Raising a lower bound a few operators at a time: 8 electrons in 7 orbitals of malonaldehyde enol with its C4–O5 bond stretched to 3.15 Å

Malonaldehyde enol (C₃H₄O₂, SMILES O=C/C=C\O, with its heavy atoms numbered from the left), with its C4–O5 bond stretched from 1.33 to 3.15 Å. Bond lengths in Å: C3–C4 1.34. We keep 8 electrons in 7 localized RHF/6-31G orbitals, and freeze the other 30. Filled in the mean field: 1 = σ(C4–O5), 2 = σ(C3–C4), 3 = p(O5), 4 = π(C3–C4). Empty: 5 = π*(C3–C4), 6 = σ*(C4–O5), 7 = σ*(C3–C4).

Let a_p and b_p remove an up and a down electron from orbital p, and E_pq = a_p†a_q + b_p†b_q. Then H = Σ h_pq E_pq + ½ Σ (pq|rs) (E_pq E_rs − δ_qr E_ps) is defined by these rounded integrals, with h_pq = h_qp and (pq|rs) = (qp|rs) = (rs|pq). Any others are set to zero. That can drop small repulsion integrals, apart from their mean field, which we add to h. With that and the rounding, this H is only a model of the active space. Energies are in millihartree.
h11 = −2704, h22 = −3497, h33 = −2777, h44 = −2615, h55 = −2402, h66 = −2734, h77 = −2213, h12 = 15, h16 = 32, h17 = 23, h26 = 7, h27 = 96, h34 = −2, h35 = −12, h45 = 130, h67 = 124
(11|11) = 445, (11|22) = 264, (11|33) = 487, (11|44) = 232, (11|55) = 245, (11|66) = 404, (11|77) = 261, (22|22) = 748, (22|33) = 149, (22|44) = 506, (22|55) = 515, (22|66) = 404, (22|77) = 675, (33|33) = 776, (33|44) = 143, (33|55) = 146, (33|66) = 360, (33|77) = 151, (44|44) = 444, (44|55) = 460, (44|66) = 331, (44|77) = 491, (55|55) = 498, (55|66) = 360, (55|77) = 521, (66|66) = 469, (66|77) = 397, (77|77) = 661
(12|12) = 15, (13|13) = 23, (14|14) = 6, (15|15) = 8, (16|16) = 197, (17|17) = 14, (24|24) = 62, (25|25) = 27, (26|26) = 28, (27|27) = 145, (36|36) = 14, (45|45) = 140, (46|46) = 10, (47|47) = 27, (56|56) = 15, (57|57) = 42, (67|67) = 29
(11|12) = 12, (11|16) = −91, (11|17) = 17, (11|26) = 14, (11|27) = −38, (11|35) = 3, (11|45) = −48, (11|67) = −18, (22|12) = −22, (22|16) = 149, (22|17) = −41, (22|26) = −23, (22|27) = −9, (22|45) = −8, (22|67) = 17, (33|12) = 6, (33|16) = −227, (33|17) = 35, (33|26) = 8, (33|27) = −12, (33|35) = 7, (33|45) = −19, (33|67) = −28, (44|12) = −10, (44|16) = 112, (44|17) = −26, (44|26) = −10, (44|27) = 4, (44|45) = 8, (44|67) = 14, (55|12) = −8, (55|16) = 126, (55|17) = −26, (55|26) = −7, (55|67) = 17, (66|12) = 12, (66|16) = 42, (66|26) = 10, (66|27) = −77, (66|45) = −83, (77|12) = −18, (77|16) = 142, (77|17) = −39, (77|26) = −16, (77|27) = 10, (77|45) = 9, (77|67) = 17
(12|16) = 7, (12|17) = −5, (12|26) = 18, (12|27) = −19, (12|45) = −15, (12|67) = −15, (13|36) = −17, (14|15) = −6, (14|25) = −6, (14|46) = 7, (14|47) = −5, (14|56) = −8, (15|24) = −10, (15|25) = 4, (15|46) = −8, (15|56) = 10, (15|57) = −8, (16|17) = −26, (16|26) = 4, (16|27) = −41, (16|35) = −3, (16|45) = −42, (16|67) = 18, (17|26) = −10, (17|27) = −9, (17|45) = −10, (17|67) = 11, (24|25) = −6, (24|46) = 3, (24|56) = −4, (24|57) = 47, (25|46) = −3, (25|47) = 26, (25|56) = 5, (25|57) = −4, (26|27) = −5, (26|45) = −4, (26|67) = −24, (27|45) = 108, (27|67) = −5, (45|67) = −8, (46|56) = −11, (47|56) = 3, (56|57) = −3

E₀ is the lowest energy of this finite-basis H for 8 electrons with total spin 0. ⟨H⟩ is linear in the moments γ_pq = ⟨E_pq⟩ and Γ(pq|rs) = ⟨E_pq E_rs⟩ − δ_qr γ_ps, the spin-free one- and two-electron reduced density matrices (RDMs). As H is real, we can take the state to be real, with γ_pq = γ_qp and Γ(pq|rs) = Γ(rs|pq) = Γ(qp|sr). Minimizing ⟨H⟩ over all values of the moments that meet a chosen set of necessary conditions is a semidefinite program, and gives a lower bound (the variational 2-RDM method, or bootstrap).

Our operators are the excitations E_pq, the triplet excitations M_pq = √6 b_p†a_q, the singlet pairs S_pq = b_q a_p + b_p a_q, the triplet pairs T_pq = √6 a_q a_p, the hole pairs S† and T†, and c_p = √2 a_p and c†. The square roots only clear fractions. Averaging a state over all directions of its spin leaves γ and Γ unchanged, so we always do so, for trial states too. Then γ and Γ determine the averages of our operators' products. Normal ordering gives
⟨E_pq†E_rs⟩ = δ_pr γ_qs + Γ(qp|rs)
⟨M_pq†M_rs⟩ = 3δ_pr γ_qs − Γ(qp|rs) − 2Γ(qs|rp)
⟨S_pq†S_rs⟩ = Γ(pr|qs) + Γ(ps|qr)
⟨T_pq†T_rs⟩ = Γ(pr|qs) − Γ(ps|qr)
For holes, add 2δ_pq w_rs + 2δ_rs w_pq − δ_ps w_rq − δ_rq w_ps to each Γ(pq|rs), where w = δ − γ.

The N-representability conditions that we impose are:
- Sum rules, two for the number of electrons and one for the total spin: Σ γ_pp = 8, Σ_r Γ(pq|rr) = 7γ_pq and Σ_r Γ(pr|rq) = −2γ_pq.
- Box bounds: 0 ≤ γ_pp ≤ 2, 0 ≤ Γ(pp|qq) ≤ 4, and any other γ is within ±1 and Γ within ±2.
- ⟨A†A⟩ ≥ 0 for each single operator A above.
- The square O†O has ⟨O†O⟩ ≥ 0 for every real combination O of the operators in a chosen basis, so that their moment matrix ⟨A†B⟩ is positive semidefinite. It has a block for each type of operator, and the constant 1 counts as type E. Complete blocks give the P (S, T), Q (S†, T†) and G (E, M) conditions.

This H is small enough to diagonalize, so we do that first. To make a trial state, we take the main kets of the exact lowest state, and optimize and round their amplitudes. This trial state, which we don't normalize, gives an upper bound. In its kets, pq creates the singlet pair a_p†b_q† + a_q†b_p†, and pp creates a_p†b_p†.
ψ = 200|11 22 33 44⟩ − 102|22 33 44 66⟩ − 36|11 22 33 55⟩ + 31|16 22 33 44⟩ + 18|22 33 55 66⟩ + 15|22 33 44 67⟩ − 11|11 33 44 77⟩ − 9|14 22 33 56⟩ + 6|33 44 66 77⟩ + 5|11 24 33 57⟩ − 5|11 27 33 45⟩ − 5|16 22 33 55⟩ − 4|12 33 44 67⟩ − 4|17 22 33 44⟩ − 4|22 33 45 66⟩ + 3|11 22 33 45⟩ − 3|11 22 33 77⟩ − 3|11 33 44 55⟩ + 3|11 33 55 77⟩ + 3|12 33 44 66⟩ − 3|22 33 55 67⟩ + 3|27 33 45 66⟩ − 2|15 22 33 47⟩ − 2|16 33 44 77⟩ − 2|22 33 44 77⟩ − 2|24 33 57 66⟩ − 2|27 33 44 66⟩ − 2|33 55 66 77⟩ + |12 33 55 67⟩ − |16 27 33 45⟩
Its energy is U ≈ −14022.919, and its correlation energy, counted from its first ket, is 162. The orbitals hold 1.55, 1.98, 2.00, 1.92, 0.08, 0.44 and 0.02 electrons, each rounded separately. By the gap we mean U minus the lower bound, and by a gain or loss a rise or fall of the lower bound. We also solve with complete blocks beforehand, and use that bound and E₀ to judge our progress and decide when to stop.

We start from 49 operators, and add 36 by a quick search that, after each solve, takes the candidate with the highest estimated gain per operator. That gives this basis:
Complete blocks: S, T
Block E: 1, E11, E12, E16, E26, E27, E33, E43, E44, E45, E54, E55, E61, E66, E72
Block M: M31, M36
Block S†: S11†, S12†, S13†, S16†, S17†, S22†, S26†, S33†, S36†, S44†, S66†, S67†
Block T†: T12†, T13†, T16†, T23†, T26†, T36†, T37†
The bound is then −14116.5.

At each step we look for single operators or small groups that would rule out the current minimizer, and shortlist them, mainly by cheap estimates that use ψ. We try each candidate by solving again, and keep the one that raises the bound most per operator. Those that we show or work through are picked afterwards: the winner, and a sample that favours large gains and violations. Choices are made before rounding, and ties or very near ties are broken arbitrarily. Gains, losses and computed bounds follow from the rounded gaps, so a very small gain or loss shows as zero. Moments, matrix entries, weights and other diagnostics are each rounded from unrounded values, so they can disagree in the last digits, or show as zero when small. Numbers are computed in floating point unless they are called proved. Proved bounds are rounded outwards, and the windows between them come from the printed numbers, as do percentages. By the minimizer we mean the optimal moments, taken near their analytic centre if they aren't unique.

The dual solution is a certificate: it writes ⟨H⟩ as the bound plus nonnegative terms, such as weighted squares. A term's slack is its value in ψ, so the slacks add up to the gap and show where the bound, or ψ, falls short. In a tight certificate, an operator's square can therefore have a large weight only if the operator nearly annihilates ψ. A certificate's split into squares isn't unique, so squares that we quote in different places can come from different splits. If a square averages to −v at the minimizer, forcing it up to zero should raise the bound by about kv²/2, where k is its stiffness. A new operator often gains more than that, since it allows other squares too. One extra solve gives the stiffness of every square: 1/k = gᵀ(∇²Φ)⁻¹g, where g is the gradient of that average with respect to the independent moments, and Φ = −μ Σ log det is the interior-point solver's barrier, summed over the blocks and scalar inequalities, at the central path's point with μ = gap/200.

Step 1. The gap is 93.6. We try 29 candidates, and show 9.
Slack in each block or other part of the certificate, leaving out any that rounds to zero: single operators 4, E 15, S 56, S† 3, T 15, T† 1.
Terms with most slack, taking at most one from each block: the square of S37 + 0.24 S13 − 0.09 S56 − 0.07 S25 + … with weight 102 has 11; the square of E27 + 0.72 E45 + 0.34 E54 + 0.32 + … with weight 169 has 11; the square of T57 − 0.21 T47 − 0.19 T46 + 0.18 T56 + … with weight 32 has 5.
The off-diagonal moments that lower the minimizer's energy most, relative to ψ, are Γ(16|55) = −0.09 (0.01 in ψ; coefficient 252 in ⟨H⟩, counting every term with this moment), Γ(45|45) = −0.50 (−0.34 in ψ; coefficient 140 in ⟨H⟩) and Γ(16|22) = 0.15 (0.22 in ψ; coefficient 298 in ⟨H⟩).
add | lowest eigenvector of the enlarged matrix | eigenvalue −v | eigenvector's square in ψ | k | kv²/2 | gain
E17 | 0.7 E17 − 0.5 E45 + 0.3 E43 − 0.3 E54 + … | −0.22 | 0.062 | 68 | 1.6 | 12.1
E53 | 0.5 E16 − 0.4 E53 + 0.4 E44 − 0.3 E43 + … | −0.49 | 0.38 | 37 | 4.4 | 9.8
M37 | 0.8 M37 − 0.6 M31 + 0.2 M36 | −0.36 | 0 | 68 | 4.4 | 5.2
M42 | 0.7 M42 + 0.7 M31 + 0.2 M36 | −2.4 | 0.10 | 0.40 | 1.2 | 1.0
S37† | 0.7 S13† + 0.7 S37† − 0.2 S36† | −0.26 | 0 | 280 | 9.5 | 10.8
S55† | 0.8 S44† + 0.5 S22† + 0.3 S55† + 0.1 S26† + … | −0.27 | 0.066 | 140 | 5.1 | 4.5
T14† | 0.7 T14† − 0.7 T23† + 0.1 T37† − 0.1 T36† + … | −3.4 | 0.02 | 0.23 | 1.3 | 0.5
T15† | 0.8 T13† + 0.5 T15† + 0.2 T36† − 0.1 T23† + … | −0.81 | 0.37 | 10 | 3.3 | 4.8
T24† | 0.7 T24† − 0.5 T36† − 0.4 T23† + 0.4 T13† + … | −1.9 | <0.01 | 0.68 | 1.2 | 0.6
We keep E17, which moves an electron from σ*(C3–C4) to σ(C4–O5). Since E17 takes an electron from the nearly empty σ*(C3–C4), it nearly annihilates ψ, and its square averages to only 0.014 there. The new certificate has E17 in the square of E33 − 0.75 E27 + 0.34 E17 − 3.38 + …, with weight 135.

Step 2. The gap is 81.5. We try 29 candidates, and show 10.
(a) The minimizer has γ34 = 0.34 (0.00 in ψ; coefficient −4 in ⟨H⟩). For A = T37† and B = T47†,
⟨A†A⟩ = 6 − 3γ33 − 3γ77 + Γ(33|77) − Γ(37|73) = 0.25
⟨A†B⟩ = −3γ34 + Γ(34|77) − Γ(37|74) = −1.07, ⟨B†B⟩ = 6 − 3γ44 − 3γ77 + Γ(44|77) − Γ(47|74) = 0.39
So O = A + 0.9B has ⟨O†O⟩ = −1.4, against 0.17 in ψ.
Adding T47† would give the enlarged matrix the lowest eigenvalue −0.84, whose eigenvector's square has stiffness 3.5, which suggests a gain of 1.2. It gains 1.2.
(b) The minimizer has Γ(35|44) = 0.52 (0.00 in ψ; coefficient 0 in ⟨H⟩) and Γ(33|35) = −0.42 (0.00 in ψ; coefficient 14 in ⟨H⟩). For A = E35, B = E33 and C = E44,
⟨A†A⟩ = γ55 + Γ(35|53) = 0.15
⟨A†B⟩ = γ35 + Γ(33|35) = −0.37, ⟨B†B⟩ = γ33 + Γ(33|33) = 3.70
⟨A†C⟩ = Γ(35|44) = 0.52, ⟨B†C⟩ = Γ(33|44) = 3.64, ⟨C†C⟩ = γ44 + Γ(44|44) = 3.64
So O = A + 0.8B − 0.8C has ⟨O†O⟩ = −1.2, against 0.09 in ψ.
Adding E35 would give eigenvalue −0.90 and stiffness 28, so we expect 11. It gains 11.5.
(c) The minimizer has Γ(33|35) = −0.42 (0.00 in ψ; coefficient 14 in ⟨H⟩), γ33 = 1.90, γ35 = 0.06, γ55 = 0.21, Γ(33|33) = 1.80, Γ(33|55) = 0.26 and Γ(35|53) = −0.06. For O = S33† + S35†,
⟨O†O⟩ = [4 − 4γ33 + 2Γ(33|33)] + [2 − γ33 − γ55 + Γ(33|55) + Γ(35|53)] + 2[2Γ(33|35) − 2γ35] = 0.00 + 0.09 − 1.92 = −1.83, against 0 in ψ.
Adding S35† would give eigenvalue −0.91 and stiffness 23, so we expect 10. It gains 6.0.
Gains from other candidates: E53 → 9.9; M33 and M43 → 0.8; M37 → 2.4; T24† → 0.5; T34† → 0.4; T45† → 4.7; T46† → 1.0.
We keep E35, which moves an electron from π*(C3–C4) to p(O5). Since E35 puts an electron into the nearly full p(O5), it nearly annihilates ψ, and its square averages to about 0 there. The new certificate has E35 in the square of E35 + E33 + 0.39 E11 − 2.6 + …, with weight 7.6, and its cross terms with E35 supply all of the coefficient 6 of Γ(11|35) in ⟨H⟩.

Step 3. The gap is 70.0. We try 29 candidates, and show 10.
(a) The minimizer has γ34 = 0.43 (0.00 in ψ; coefficient −4 in ⟨H⟩) and Γ(34|44) = 0.42 (0.00 in ψ; coefficient 0 in ⟨H⟩). For A = E44, B = E33, C = E43 and D = E76,
⟨A†A⟩ = γ44 + Γ(44|44) = 3.665
⟨A†B⟩ = Γ(33|44) = 3.669, ⟨B†B⟩ = γ33 + Γ(33|33) = 3.72
⟨A†C⟩ = γ34 + Γ(34|44) = 0.851, ⟨B†C⟩ = Γ(33|34) = 0.850, ⟨C†C⟩ = γ33 + Γ(34|43) = 0.21
⟨A†D⟩ = Γ(44|67) = −0.273, ⟨B†D⟩ = Γ(33|67) = −0.04, ⟨C†D⟩ = Γ(34|76) = 0.05, ⟨D†D⟩ = γ66 + Γ(67|76) = 0.49
So O = A − 0.8B − 0.8C + 0.5D has ⟨O†O⟩ = −0.12, against 0.38 in ψ.
Adding E76 would give eigenvalue −0.10 and stiffness 91, so we expect 0.5. It gains 9.5.
(b) The minimizer has Γ(15|24) = 0.49 (0.00 in ψ; coefficient −20 in ⟨H⟩) and Γ(14|25) = −0.27 (0.00 in ψ; coefficient −12 in ⟨H⟩). For A = T45† and B = T12†,
⟨A†A⟩ = 6 − 3γ44 − 3γ55 + Γ(44|55) − Γ(45|54) = 0
⟨A†B⟩ = Γ(14|25) − Γ(15|24) = −0.76, ⟨B†B⟩ = 6 − 3γ11 − 3γ22 + Γ(11|22) − Γ(12|21) = 0.11
So O = A + 0.9B has ⟨O†O⟩ = −1.3, against 0.02 in ψ.
Adding T45† would give eigenvalue −0.77 and stiffness 20, so we expect 5.9. It gains 3.9.
(c) The minimizer has Γ(12|43) = −1.60 (0.00 in ψ; coefficient 0 in ⟨H⟩), γ11 = 1.53, γ22 = 1.96, Γ(11|33) = 2.88, Γ(13|31) = −1.44, Γ(13|42) = 0.41, Γ(22|44) = 3.69 and Γ(24|42) = −1.84. For O = M31 − M42,
⟨O†O⟩ = [3γ11 − 2Γ(11|33) − Γ(13|31)] + [3γ22 − 2Γ(22|44) − Γ(24|42)] + 2[2Γ(12|43) + Γ(13|42)] = 0.27 + 0.34 − 5.58 = −4.97, against 0.21 in ψ.
Adding M42 would give eigenvalue −2.5 and stiffness 0.16, so we expect 0.5. It gains 0.0. The new minimizer satisfies this square mainly by moving Γ(12|43) from −1.60 to 0.82.
Gains from other candidates: E32 and E42 → 0.1; E67 → 8.5; M33 and M43 → 1.3; M41 → 0.0; S37† → 5.3; S45† → 5.5; S55† → 5.5.
We keep E76, which moves an electron from σ*(C4–O5) to σ*(C3–C4).

Step 4. The gap is 60.5. We try 29 candidates, and show 10.
Slack by part: single operators 3, E 14, S 34, S† 3, T 6, T† 1.
Off the diagonal, the energy is lowered most by Γ(16|55) = −0.09 (0.01 in ψ; coefficient 252 in ⟨H⟩), Γ(16|22) = 0.14 (0.22 in ψ; coefficient 298 in ⟨H⟩), Γ(45|45) = −0.47 (−0.34 in ψ; coefficient 140 in ⟨H⟩) and Γ(27|27) = −0.20 (−0.11 in ψ; coefficient 145 in ⟨H⟩).
The minimizer has Γ(23|25) = 0.22 (0.00 in ψ; coefficient 0 in ⟨H⟩), γ22 = 1.97, γ33 = 1.94, γ55 = 0.16, Γ(22|22) = 1.95, Γ(33|55) = 0.22 and Γ(35|53) = −0.11. For O = S22† − S35†,
⟨O†O⟩ = [4 − 4γ22 + 2Γ(22|22)] + [2 − γ33 − γ55 + Γ(33|55) + Γ(35|53)] − 4Γ(23|25) = 0.02 + 0.01 − 0.88 = −0.85, against 0.013 in ψ.
Adding S35† would give eigenvalue −0.49 and stiffness 1.2, so we expect 0.1. It gains 0.2. The new minimizer satisfies this square mainly by moving Γ(23|25) from 0.22 to 0.00.
Other candidates:
add | eigenvector | −v | in ψ | k | kv²/2 | gain
E21 | 0.7 E21 − 0.5 E45 − 0.3 E27 − 0.2 E35 + … | −0.32 | 0.014 | 11 | 0.6 | 5.0
M32 | 0.7 M32 − 0.6 M31 − 0.4 M36 | −0.18 | 0 | 17 | 0.3 | 0.3
M33, M43 | 0.7 M33 + 0.7 M43 | −2.2 | 0.11 | 0.62 | 1.5 | 1.2
S34† | 0.7 S34† + 0.6 S22† − 0.3 S33† − 0.09 S26† + … | −1.7 | 0.01 | 0.26 | 0.4 | 1.2
S55† | 0.8 S44† + 0.5 S22† + 0.3 S55† + 0.09 S11† + … | −0.26 | 0.049 | 150 | 5.1 | 4.7
S77† | 0.9 S22† + 0.2 S44† + 0.1 S11† + 0.1 S77† + … | −0.046 | 0.030 | 2700 | 2.9 | 2.7
T24† | 0.7 T24† − 0.6 T36† − 0.4 T23† + 0.06 T13† + … | −1.4 | <0.01 | 0.34 | 0.3 | 0.1
T45† | 0.7 T45† + 0.6 T12† − 0.2 T26† − 0.06 T16† | −0.71 | 0.013 | 19 | 4.8 | 3.6
T47† | 0.7 T37† + 0.7 T47† + 0.08 T13† + 0.07 T23† + … | −1.0 | 0.10 | 2.5 | 1.3 | 1.2
We keep E21, which moves an electron from σ(C4–O5) to σ(C3–C4).

Step 5. The gap is 55.5. We try 30 candidates, and show 6.
The minimizer has Γ(23|24) = −0.73 (0.00 in ψ; coefficient 0 in ⟨H⟩), γ22 = 1.97, γ33 = 1.93, γ44 = 1.89, Γ(22|22) = 1.95, Γ(33|44) = 3.71 and Γ(34|43) = −1.76. For O = S22† + S34†,
⟨O†O⟩ = [4 − 4γ22 + 2Γ(22|22)] + [2 − γ33 − γ44 + Γ(33|44) + Γ(34|43)] + 4Γ(23|24) = 0.02 + 0.13 − 2.92 = −2.77, against 0.01 in ψ.
Adding S34† would give eigenvalue −1.6 and stiffness 0.25, so we expect 0.3. It gains 1.3.
Other candidates:
add | eigenvector | −v | in ψ | k | kv²/2 | gain
E34 | 0.7 E34 − 0.4 E33 − 0.3 E26 + 0.3 E35 + … | −0.78 | 0.13 | 2.6 | 0.8 | 2.3
S45† | 0.7 S45† − 0.6 S12† − 0.4 S22† − 0.2 S26† + … | −0.36 | 0.011 | 66 | 4.3 | 5.6
S55† | 0.9 S44† + 0.4 S22† + 0.3 S55† + 0.04 S11† + … | −0.27 | 0.040 | 190 | 6.9 | 5.3
T45† | 0.7 T45† + 0.7 T12† − 0.2 T26† + … | −0.69 | 0.013 | 17 | 4.0 | 3.3
T47† | 0.7 T37† + 0.7 T47† + 0.1 T23† + … | −1.0 | 0.10 | 2.5 | 1.3 | 1.2
We keep S45†, which puts a singlet pair into π(C3–C4) and π*(C3–C4).

Step 6. The gap is 49.9. We try 29 candidates, and show 7.
The minimizer has Γ(23|36) = −0.11 (0.00 in ψ; coefficient 0 in ⟨H⟩) and Γ(22|33) = 3.87 (3.97 in ψ). For A = S23† and B = S36†,
⟨A†A⟩ = 2 − γ22 − γ33 + Γ(22|33) + Γ(23|32) = 0.02
⟨A†B⟩ = −γ26 + Γ(23|36) + Γ(26|33) = −0.14, ⟨B†B⟩ = 2 − γ33 − γ66 + Γ(33|66) + Γ(36|63) = 0.05
So O = A + 0.9B has ⟨O†O⟩ = −0.19, against 0 in ψ.
Adding S23† would give eigenvalue −0.11 and stiffness 38, so we expect 0.2. It gains 0.2.
Other candidates:
add | eigenvector | −v | in ψ | k | kv²/2 | gain
E34 | 0.7 E34 − 0.5 E33 + 0.3 E35 + 0.3 E44 + … | −0.69 | 0.14 | 5.7 | 1.4 | 2.3
M32 | 0.7 M36 − 0.6 M32 + 0.4 M31 | −0.13 | 0 | 19 | 0.2 | 0.3
M33, M43 | 0.7 M33 + 0.7 M43 | −2.2 | 0.11 | 0.63 | 1.5 | 1.2
S34† | 0.7 S34† + 0.6 S22† − 0.4 S33† + 0.06 S12† + … | −1.4 | 0.01 | 0.27 | 0.3 | 1.2
S55† | 0.8 S44† + 0.5 S22† + 0.3 S55† + 0.06 S11† + … | −0.24 | 0.046 | 190 | 5.5 | 4.4
T27† | 0.7 T27† − 0.7 T26† + 0.1 T12† + … | −0.065 | 0.018 | 360 | 0.8 | 1.5
We keep S55†, which puts a singlet pair into π*(C3–C4). To see why S44† and S55† go together, note that S44†|11 22 33 55⟩ = S55†|11 22 33 44⟩. These kets have amplitudes −36 and 200 in ψ, so they cancel in S44† + 0.18 S55†. Its square averages to 0.0011 in ψ, against 0.12 for S44† alone. The new certificate has S55† in the square of S22† + 0.77 S44† + 0.21 S45† + 0.2 S55† + …, with weight 23, and its cross terms with S55† supply 19 of the coefficient 27 of Γ(25|25) in ⟨H⟩.

Step 7. The gap is 45.5. We try 30 candidates, and show 7.
Terms with most slack: the square of S25 − 0.7 S57 + 0.69 S15 + 0.65 S56 + … with weight 24 has 11; the square of E27 + 0.61 E45 + 0.26 E54 − 0.25 E66 + … with weight 237 has 6.
The minimizer has Γ(22|22) = 1.948 (1.976 in ψ) and Γ(27|27) = −0.22 (−0.11 in ψ; coefficient 145 in ⟨H⟩). For A = S22† and B = S77†,
⟨A†A⟩ = 4 − 4γ22 + 2Γ(22|22) = 0.019
⟨A†B⟩ = 2Γ(27|27) = −0.44, ⟨B†B⟩ = 4 − 4γ77 + 2Γ(77|77) = 3.87
So O = A + 0.1B has ⟨O†O⟩ = −0.030, against 0.0083 in ψ.
Adding S77† would give eigenvalue −0.055 and stiffness 2500, so we expect 3.8. It gains 3.1.
Other candidates:
add | eigenvector | −v | in ψ | k | kv²/2 | gain
E34 | 0.7 E34 − 0.4 E33 + 0.3 E35 + 0.3 E26 + … | −0.71 | 0.11 | 2.6 | 0.7 | 2.2
M14, M24, M32 | 0.6 M24 − 0.6 M32 − 0.4 M31 + 0.3 M14 + … | −2.5 | 0.11 | 0.063 | 0.2 | 0.3
M24 | 0.7 M24 − 0.7 M31 − 0.3 M36 | −1.6 | 0.01 | 0.11 | 0.1 | 0.0
S27† | 0.6 S27† + 0.5 S45† − 0.4 S22† − 0.3 S12† + … | −0.038 | 0.012 | 430 | 0.3 | 1.5
S34† | 0.7 S34† + 0.5 S22† + 0.4 S12† − 0.3 S33† + … | −1.7 | 0.02 | 0.20 | 0.3 | 1.2
T45† | 0.7 T45† + 0.6 T12† − 0.3 T26† − 0.04 T16† | −0.45 | 0.013 | 18 | 1.8 | 1.8
We keep S77†, which puts a singlet pair into σ*(C3–C4). Note that S22†|11 33 44 77⟩ = S77†|11 22 33 44⟩. These kets have amplitudes −11 and 200 in ψ, so they cancel in S22† + 0.055 S77†. Its square averages to 0.00092 in ψ, against 0.013 for S22† alone. The new certificate has S77† in the square of S22† + 0.24 S44† + 0.12 S11† + 0.1 S77† + …, with weight 69, and its cross terms with S77† supply 28 of the coefficient 145 of Γ(27|27) in ⟨H⟩.

Step 8. The gap is 42.4. We try 30 candidates, and show 6.
Slack by part: single operators 2.8, E 10.3, S 23.1, S† 2.4, T 3.4, T† 0.4.
Off the diagonal, the energy is lowered most by Γ(27|45) = −0.21 (−0.14 in ψ; coefficient 216 in ⟨H⟩), Γ(45|45) = −0.43 (−0.34 in ψ; coefficient 140 in ⟨H⟩), Γ(16|22) = 0.18 (0.22 in ψ; coefficient 298 in ⟨H⟩) and Γ(16|55) = −0.03 (0.01 in ψ; coefficient 252 in ⟨H⟩).
add | eigenvector | −v | in ψ | k | kv²/2 | gain
E32, E42 | 0.7 E32 + 0.7 E42 | −0.89 | 0.037 | 0.72 | 0.3 | 0.1
E34 | 0.7 E34 − 0.4 E33 + 0.4 E35 + 0.3 E44 + … | −0.65 | 0.11 | 6.5 | 1.4 | 2.2
M33, M34 | 0.7 M34 + 0.7 M33 | −1.0 | 0 | 2.3 | 1.2 | 1.2
S34† | 0.7 S34† + 0.5 S22† + 0.4 S12† − 0.3 S33† + … | −1.7 | 0.01 | 0.19 | 0.3 | 1.2
T45† | 0.7 T45† + 0.6 T12† − 0.3 T26† − 0.03 T16† | −0.44 | 0.013 | 18 | 1.7 | 1.7
c3†, c4† | 0.7 c3† + 0.7 c4† | −0.30 | 0.034 | 27 | 1.2 | 1.2
We keep E34, which moves an electron from π(C3–C4) to p(O5). The new certificate has E34 in the square of E35 + 0.7 E34 − 0.37 E33 + 0.18 E44 + …, with weight 4.3.

Step 9. The gap is 40.2. We try 29 candidates, and show 8.
add | eigenvector | −v | in ψ | k | kv²/2 | gain
E71 | 0.5 E26 + 0.5 E16 − 0.4 E35 − 0.1 E71 + … | −0.019 | 0.025 | 590 | 0.1 | 1.8
M26, M34 | 0.7 M34 − 0.7 M26 | −1.5 | 0.01 | 0.22 | 0.2 | 0.0
M32 | 0.7 M36 − 0.6 M32 + 0.4 M31 | −0.072 | 0 | 22 | 0.1 | 0.0
M46 | 0.7 M31 + 0.7 M46 − 0.2 M36 | −0.36 | 0.025 | 0.91 | 0.1 | 0.0
T27† | 0.7 T27† − 0.7 T26† + 0.1 T12† − 0.09 T16† | −0.064 | 0.019 | 390 | 0.8 | 1.6
T34† | 0.7 T34† − 0.6 T12† + 0.4 T26† + … | −1.2 | 0.01 | 0.15 | 0.1 | 0.0
T45† | 0.7 T45† + 0.6 T12† − 0.3 T26† − 0.03 T16† | −0.44 | 0.013 | 18 | 1.7 | 1.7
T46† | 0.7 T46† + 0.6 T36† − 0.5 T13† − 0.1 T37† + … | −0.40 | 0.074 | 1.6 | 0.1 | 0.0
We keep E71, which moves an electron from σ(C4–O5) to σ*(C3–C4).

Step 10. The gap is 38.4. We try 29 candidates, and show 11.
(a) The minimizer has γ67 = −0.087 (−0.064 in ψ; coefficient 248 in ⟨H⟩) and γ66 = 0.453 (0.444 in ψ). For A = T16† and B = T17†,
⟨A†A⟩ = 6 − 3γ11 − 3γ66 + Γ(11|66) − Γ(16|61) = 0.012
⟨A†B⟩ = −3γ67 + Γ(11|67) − Γ(16|71) = 0.24, ⟨B†B⟩ = 6 − 3γ11 − 3γ77 + Γ(11|77) − Γ(17|71) = 1.26
So O = A − 0.2B has ⟨O†O⟩ = −0.034, against 0.016 in ψ.
Adding T17† would give eigenvalue −0.051 and stiffness 190, so we expect 0.2. It gains 0.3.
(b) The minimizer has Γ(15|24) = 0.24 (0.00 in ψ; coefficient −20 in ⟨H⟩) and Γ(14|25) = −0.21 (0.00 in ψ; coefficient −12 in ⟨H⟩). For A = T45† and B = T12†,
⟨A†A⟩ = 6 − 3γ44 − 3γ55 + Γ(44|55) − Γ(45|54) = 0
⟨A†B⟩ = Γ(14|25) − Γ(15|24) = −0.45, ⟨B†B⟩ = 6 − 3γ11 − 3γ22 + Γ(11|22) − Γ(12|21) = 0.06
So O = A + 0.9B has ⟨O†O⟩ = −0.76, against 0.021 in ψ.
Adding T45† would give eigenvalue −0.45 and stiffness 19, so we expect 1.9. It gains 1.7.
(c) The minimizer has Γ(14|23) = −0.81 (0.00 in ψ; coefficient 0 in ⟨H⟩), γ11 = 1.55, γ44 = 1.89, Γ(11|33) = 3.05, Γ(13|24) = 0.14, Γ(13|31) = −1.52, Γ(22|44) = 3.74 and Γ(24|42) = −1.88. For O = M24 − M31,
⟨O†O⟩ = [3γ44 − 2Γ(22|44) − Γ(24|42)] + [3γ11 − 2Γ(11|33) − Γ(13|31)] + 2[Γ(13|24) + 2Γ(14|23)] = 0.07 + 0.07 − 2.96 = −2.82, against 0.03 in ψ.
Adding M24 would give eigenvalue −1.6 and stiffness 0.085, so we expect 0.1. It gains 0.0. The new minimizer satisfies this square mainly by moving Γ(14|23) from −0.81 to −0.30.
Gains from other candidates: E32 and E41 → 0.0; M46 → 0.0; S24† → 0.0; S35† → 0.0; T24† → 0.0; T25† → 0.0; T27† → 1.3; T46† → 0.0.
We keep T45†, which puts a triplet pair into π(C3–C4) and π*(C3–C4). The new certificate has T45† in the square of T45† − 0.06 T26† + 0.06 T12† − 0.05 T16†, with weight 37, and its cross terms with T45† supply −4.2 of the coefficient −20 of Γ(15|24) in ⟨H⟩.

Step 11. The gap is 36.7. We try 29 candidates, and show 5.
Gains from some candidates: E77 → 1.3; S14† → 0.0; S24† → 0.0; T24† → 0.0; T27† → 1.3.
A larger group can help where its members can't. So when progress is slow, we may also add many of a block's operators at once, and repeatedly drop those that the certificate needs least. Of the groups along the way that are small enough for one step (never over 14) and keep over 15% of the gain that the pruning starts with, we take the one that gains most per operator. Blocks that are hardly violated or lack fewer than four operators are left out. A dash means that the operators added gain too little to be worth pruning, or that pruning left no such group.
block | lowest eigenvalue if complete | missing operators | gain from all | group left by pruning | its gain | per operator
E | −1.6 | 29 | 20.0 | E22, E24, E67, E75, E77 | 5.0 | 1.0
M | −4.0 | 47 | 18.2 | M26, M27, M45, M54, M66, M72 | 3.2 | 0.53
S† | −1.3 | 13 | 15.8 | S14†, S24†, S25†, S47†, S57† | 9.5 | 1.9
T† | −1.2 | 13 | 9.2 | T14†, T25†, T27†, T47† | 6.4 | 1.6
We keep S14†, S24†, S25†, S47† and S57†.

In tables, O combines the new operators, and perhaps some already in the basis, so that its square has a negative average at the minimizer.

Steps 12 to 19, showing only what we keep:
step | gap | add | O | ⟨O†O⟩ | in ψ | gain
12 | 27.24 | S46† | S46† + 0.9 S36† | −0.33 | 0.058 | 1.85
13 | 25.39 | E67 | E67 + 0.9 E34 + 0.3 E66 | −0.16 | 0.033 | 1.65
14 | 23.74 | S15† | S24† − 0.5 S15† | −0.14 | 0.12 | 1.41
15 | 22.33 | S56† | S14† − 0.2 S56† | −0.028 | 0.032 | 1.16
16 | 21.17 | E62 | E45 + 0.3 E67 + 0.2 E54 − 0.1 E62 + 0.1 E72 | −0.011 | 0.024 | 1.09
17 | 20.08 | E22 | E33 − 0.8 E22 − 0.7 E55 − 0.68 E44 + 0.5 E11 + 0.45 E66 | −0.020 | 0.019 | 0.70
18 | 19.38 | T17† | T16† − 0.1 T17† | −0.026 | 0.014 | 0.43
19 | 18.95 | T27† | T27† − 0.7 T26† | −0.013 | 0.022 | 0.35

Step 20. The gap is 18.60. We try 39 candidates, and show 5.
Slack by part: single operators 0.1, E 5.0, S 5.3, S† 4.9, T 1.9, T† 1.4.
Off the diagonal, the energy is lowered most by Γ(27|45) = −0.18 (−0.14 in ψ; coefficient 216 in ⟨H⟩), Γ(45|45) = −0.39 (−0.34 in ψ; coefficient 140 in ⟨H⟩), Γ(27|27) = −0.16 (−0.11 in ψ; coefficient 145 in ⟨H⟩) and Γ(16|55) = −0.005 (0.007 in ψ; coefficient 252 in ⟨H⟩).
Gains from some candidates: E36 and E42 → 0.00; M26 and M43 → 0.00; S27† → 0.24; T46† → 0.02; T47† → 0.02.
We again try pruning whole blocks.
block | lowest eigenvalue if complete | missing operators | gain from all | group left by pruning | its gain | per operator
E | −0.86 | 26 | 4.65 | E24, E25, E46, E47, E75, E77 | 1.71 | 0.29
M | −1.6 | 47 | 4.37 | M11, M16, M17, M22, M27, M44, M45, M54, M55, M66, M67, M72, M76, M77 | 2.35 | 0.17
S† | −0.88 | 5 | 0.62 | S23†, S27†, S37† | 0.60 | 0.20
T† | −0.81 | 11 | 0.81 | T15†, T25†, T47† | 0.56 | 0.19
We keep E24, E25, E46, E47, E75 and E77.

At step 18 we also tried adding many operators at once and pruning them, but got no better small group. With 29 operators added, the bound is −14039.81 and the gap is 16.89. We stop here to keep the program small.

To judge what completing one block would gain, we can add up kv²/2 over the negative eigenvectors that it would have at the last minimizer:
block | lowest eigenvalue | Σ kv²/2 | gain
E | −1.1 | 0.21 | 2.94
M | −2.1 | 0.67 | 4.74
S† | −1.1 | 0.23 | 0.43
T† | −1.0 | 0.22 | 0.54
Completing every block, which gives all of P, Q and G, would leave a gap of 9.10. Adding the T1 and T2 conditions as well, ⟨O†O + OO†⟩ ≥ 0 for every cubic O, would leave 2.320.

To see which of the first 18 choices still matter, we take each out of the final basis in turn:
operators | gain when added | loss if removed now
E17 | 12.1 | 5.45
E35 | 11.5 | 8.70
E76 | 9.5 | 1.24
E21 | 5.0 | 1.64
S45† | 5.6 | 2.57
S55† | 4.4 | 3.77
S77† | 3.1 | 2.92
E34 | 2.2 | 1.20
E71 | 1.8 | 1.53
T45† | 1.7 | 0.86
S14†, S24†, S25†, S47†, S57† | 9.5 | 11.87
S46† | 1.85 | 1.10
E67 | 1.65 | 0.73
S15† | 1.41 | 1.59
S56† | 1.16 | 0.98
E62 | 1.09 | 0.27
E22 | 0.70 | 0.00
T17† | 0.43 | 0.67

Call an orbital full if it holds over 1.5 electrons in ψ, empty if under 0.5, and otherwise half-full. This is what the bound loses when a whole class of operators is taken out of the basis, leaving aside the constant and any linear operators:
block | takes electrons from | puts them into | operators | loss
E | full | full | 9 | 206.1
E | empty | full | 9 | 336
E | full | empty | 5 | 251.2
E | empty | empty | 6 | 59.2
M | full | full | 1 | 0.00
M | empty | full | 1 | 0.00
S | full, full | – | 10 | 6.91
S | empty, full | – | 12 | 27.8
S | empty, empty | – | 6 | 89.3
S† | – | full, full | 8 | 159.2
S† | – | empty, full | 9 | 35.8
S† | – | empty, empty | 6 | 15.9
T | full, full | – | 6 | 0.03
T | empty, full | – | 12 | 2.73
T | empty, empty | – | 3 | 0.18
T† | – | full, full | 3 | 2.06
T† | – | empty, full | 7 | 2.82

A cheaper search takes the candidate with the highest score per operator at each step, without trying the others. Let −v be the lowest eigenvalue that the candidate's block would have at the minimizer, and s the average in ψ of that eigenvector's square. To offset the factors √6, we divide the violations in blocks M, T and T† by 3 before comparing them. From the same start, each score picks up to 15 operators, and stops sooner if it finds no candidate that fits. These are its picks, and the gap after each:
By the violation v: E21 → 89.4; S34† → 87.1; S24† → 86.7; S14† → 86.2; E35 → 77.2; E34 → 76.3; S46† → 76.1; S35† → 75.9; S25† → 69.0; S23† → 68.9; S45† → 64.7; S37† → 52.1; S55† → 48.0; T34† → 48.0; S27† → 44.4.
By the relative violation v/(v + s): M32 → 93.5; M37 → 88.1; S23† → 87.3; S37† → 81.7; S35† → 75.7; T24† → 74.7; S24† → 74.4; T35† → 74.3; T14† → 72.9; T34† → 71.9; T45† → 68.1; T25† → 65.5; M24 → 65.5; S46† → 65.2; S14† → 64.9.
By their product v²/(v + s): E21 → 89.4; S34† → 87.1; S24† → 86.7; S14† → 86.2; E35 → 77.2; E34 → 76.3; S46† → 76.1; S35† → 75.9; S25† → 69.0; S23† → 68.9; S37† → 56.8; S45† → 52.1; S55† → 48.0; T34† → 48.0; T45† → 46.4.
The search above, which also added many operators at once and pruned them, left 27.24 after 15 operators.

The sum-of-squares certificate for the conditions that we chose, rounded to rational numbers and verified in exact arithmetic, proves E₀ ≥ −14039.82. These are some of its main squares:
weight | operator | slack
420 | E27 + 0.26 E45 + 0.14 E54 − 0.14 E66 + … | 1.4
361 | E22 + 0.93 E77 + 0.82 E55 − 4.49 + … | 0.5
164 | E45 + 0.21 E54 − 0.17 E66 − 0.14 E16 + … | 1.0
40 | S16† − 0.97 S11† − 0.34 S66† − 0.15 S17† + … | 0.05
39 | E55 + 0.95 E44 + 0.26 E67 − 2.1 + … | 0.1
16 | S27 − 0.85 S16 − 0.76 S66 + 0.33 S45 + … | 0.2
Note that E27|11 27 33 45⟩ = 2 E54|11 22 33 44⟩ and E27|11 24 33 57⟩ = −E54|11 22 33 44⟩. In ψ, |11 27 33 45⟩, |11 24 33 57⟩ and |11 22 33 44⟩ have amplitudes −5, 5 and 200, so they cancel in E27 + 0.075 E54. Its square averages to 0.0072 in ψ, against 0.018 for E27 alone.

With the trial state, we have proved −14039.82 ≤ E₀ ≤ −14022.91, a window of 16.91, or 10% of ψ's correlation energy. Our earlier diagonalization gave E₀ ≈ −14024.95, so the lower bound is off by 14.87 and the upper by 2.04.